Ground state of a quantum tree with six Dirichlet ends

The wires are AB, CD, DE, FH, DO, EO, FO of length 1; AC, CF, EG, AO, BO, BO of length 3. On each, the Hamiltonian is −d²/dx². At an end marked O, ψ = 0. At the vertices A to H, ψ is continuous and its outgoing slopes add up to zero. Bound the lowest level λ₁.

Bounds are rounded outwards (lower ones down, upper ones up), and the tabulated energies are rounded up. Gaps come from the printed bounds.

The total length is 25, and cutting EG or FH would isolate a part from O, so rearrangement onto an interval with one free end gives λ₁ ≥ π²/2500 ≥ 0.00394.

The torsion function w solves −w″ = 1. Its vertex values, named after the vertices, obey Σ(own − neighbour's)/ℓ = Σℓ/2, summed over a vertex's wires, of lengths ℓ:

10A − 6B − 2C = 21
−6A + 10B = 21
−2A + 10C − 6D − 2F = 21
−2C + 6D − 2E = 3
−6D + 14E − 2G = 15
−2C + 14F − 6H = 15
−2E + 2G = 9
−2F + 2H = 1

So (A, B, C, D, E, F, G, H) = (207, 183, 192, 116, 114, 111, 240, 125)/28.

wire | ℓ | w, with x from the first end | maximum | ∫w | ∫w²
AB | 1 | 207/28 − 5x/14 − x²/2 | 207/28 at A | 148/21 | 49.7
AC | 3 | 207/28 + 37x/28 − x²/2 | 8.266 at x = 37/28 | 189/8 | 186.5
CD | 1 | 48/7 − 31x/14 − x²/2 | 48/7 at C | 67/12 | 31.8
CF | 3 | 48/7 + 15x/28 − x²/2 | 7.001 at x = 15/28 | 18.48 | 116.3
DE | 1 | 29/7 + 3x/7 − x²/2 | 4.235 at x = 3/7 | 88/21 | 17.6
EG | 3 | 57/14 + 3x − x²/2 | 60/7 at G | 297/14 | 155.4
FH | 1 | 111/28 + x − x²/2 | 125/28 at H | 4.30 | 18.5
AO | 3 | 207/28 − 27x/28 − x²/2 | 207/28 at A | 13.34 | 73.3
BO | 3 | 183/28 − 19x/28 − x²/2 | 183/28 at B | 12.05 | 59.4
BO | 3 | 183/28 − 19x/28 − x²/2 | 183/28 at B | 12.05 | 59.4
DO | 1 | 29/7 − 51x/14 − x²/2 | 29/7 at D | 2.15 | 6.1
EO | 1 | 57/14 − 25x/7 − x²/2 | 57/14 at E | 89/42 | 5.9
FO | 1 | 111/28 − 97x/28 − x²/2 | 111/28 at F | 2.07 | 5.6

For a positive function, the least value of −w″/w is a lower bound (Barta), so λ₁ ≥ 1/max w ≥ 0.1166. As a trial state, w gives λ₁ ≤ ∫w/∫w² ≈ 128.2/785.5, at most 0.1633.

Grounding one more vertex (ψ = 0 there) gives a lowest level of at most λ₂. The new torsion function peaks at 8.155 for A, 8.337 for B, 36/5 for C, 6.749 for D, 7.574 for E, 8.344 for F, 8.002 for G and 8.457 for H. With D grounded it has A = 1851/284, B = 1707/284, C = 288/71, E = 2, F = 927/284, G = 13/2, H = 1069/284 and peaks on AC, so Barta gives λ₂ ≥ 0.148.

With more digits, the energy of w is 128.23/785.47 ≈ 0.16325, and its variance is 25/785.47 − 0.16325² ≈ 0.005178. Temple's inequality needs λ₂ above that energy, so 0.148 is of no use with w. Each further step solves −v″ = w and replaces w by v. The table gives its energy and variance, and Temple's bound both with λ₂ ≥ 0.148 and with λ₂ ≥ 0.197, which an exact count of levels proves.

step | upper | variance | lower, with 0.148 | with 0.197 | smaller gap/upper | time so far
1 | 0.16325 | 0.005178 | no bound | 0.0098 | 94% | <1 ms
2 | 0.1596 | 0.000116 | no bound | 0.1564 | 2.0% | 2 ms
3 | 0.159041 | 3.33×10⁻⁵ | no bound | 0.15816 | 0.55% | 4 ms
4 | 0.15877 | 1.95×10⁻⁵ | no bound | 0.15825 | 0.33% | 6 ms

With the bound on λ₂ at 1.24 times the last energy, this converges slowly. On a wire of length ℓ, a solution of energy k² is fixed by its end values, which allows an exact count. The number of levels below k² is Σ⌊kℓ/π⌋ plus the number of negative Gaussian pivots of the vertex matrix with diagonal Σ cot kℓ and off-diagonals −1/sin kℓ.

Here every kℓ is below π, so only the pivots count.

k | pivots, A to H | count
0.3978 | 3.17, 1.07, 2.09, 3.96, 3.47, 3.94, 0.045, 0.0029 | 0
0.3979 | 3.17, 1.07, 2.09, 3.95, 3.47, 3.94, 0.044, −0.013 | 1

The count alone gives 0.158244 ≤ λ₁ ≤ 0.158325. The iteration's best lower bound is sharper, so in all 0.15825 ≤ λ₁ ≤ 0.158325.